Proving the ground-state spin of a six-site cluster with 10 bonds as a site energy varies

The six sites have one orbital each, and the 10 bonds are 1–2–3–4–5–6, 1–3, 1–5, 2–5, 3–5 and 3–6. The Hamiltonian is H = −t Σ hᵢⱼ + U Σ nᵢ↑nᵢ↓ + V Σ (nᵢ − 1)(nⱼ − 1), where hᵢⱼ = Σσ (c†ᵢσ cⱼσ + h.c.) hops along a bond. Here t = 1, U = 6 and V = 3 on the bonds, so energies are in units of t.

Let H(λ) be this Hamiltonian with the energy of sites 1 and 2 raised by λ. E(S) is the finite model's lowest energy with six electrons and total spin S. Which spin is lowest at each point of 2 ≤ λ ≤ 5?

Lower bounds are rounded down, intervals where the spin is proved are rounded inwards, and those that contain a crossing outwards. Percentages come from the printed intervals.

Values on a grid prove nothing in between, but each E is a minimum of functions linear in λ, and so is concave. It therefore lies above the chord through any two lower bounds, between their points, and below the straight line ⟨H(λ)⟩ of any one trial state, whose slope is that state's occupation of the shifted sites. The lower bounds below come from verified Cholesky factorizations (the numbers of multiplets are 175 for S = 0 and 189 for S = 1; 0.2 s in all), and the lines from the lowest state at each point, rounded upwards.

λ | E(0) ≥ | line above E(0) | E(1) ≥ | line above E(1) | other spins ≥
2 | −0.6172 | −4.0333 + 1.7082λ | −0.4296 | −3.758 + 1.6643λ | 0.5132
3 | 1.0298 | −3.7124 + 1.5808λ | 1.1466 | −1.8859 + 1.0109λ | 2.0507
3.205 | 1.3509 | −3.6214 + 1.5515λ | 1.3499 | −1.7699 + 0.9735λ | 2.3105
3.3 | 1.4976 | −3.5765 + 1.5377λ | 1.4416 | −1.7155 + 0.9568λ | 2.4295
4 | 2.2987 | −0.8513 + 0.7876λ | 2.0692 | −1.2758 + 0.8363λ | 3.2831
5 | 2.9697 | 0.1424 + 0.5655λ | 2.8152 | −0.4515 + 0.6534λ | 4.4461

The lines above E(1) from λ = 4 and 5 meet at λ ≈ 4.50683, at a height of 2.4933. The nearest rival chord, under E(0), is at 2.6388 there and clears both ends too, so S = 1 on that whole interval. Between λ = 3 and 3.205, the chord under E(1) minus the line −3.7124 + 1.5808λ above E(0) goes from 0.1166 to −0.004164, which gives S = 0 from 3 up to 3.197. The points were chosen one at a time, each near the middle of a long stretch that was still open. Using every interval's chords and the lines from its two ends, they decide this much:

point added | proved | share of the range left open
2 and 5 | S = 0 on (2, 2.29); S = 1 on (4.72, 5) | 81%
4 | S = 0 on (2, 2.4); S = 1 on (3.64, 5) | 41%
3 | S = 0 on (2, 3.17); S = 1 on (3.46, 5) | 9.7%
3.3 | S = 0 on (2, 3.198); S = 1 on (3.208, 5) | 0.33%
3.205 | S = 0 on (2, 3.2027); S = 1 on (3.2038, 5) | 0.037%

The singlet and the triplet cross somewhere in 3.2027 ≤ λ ≤ 3.2038. At λ = 3.205 their lines' slopes are 1.5515 and 0.9735, so raising λ favours the triplet.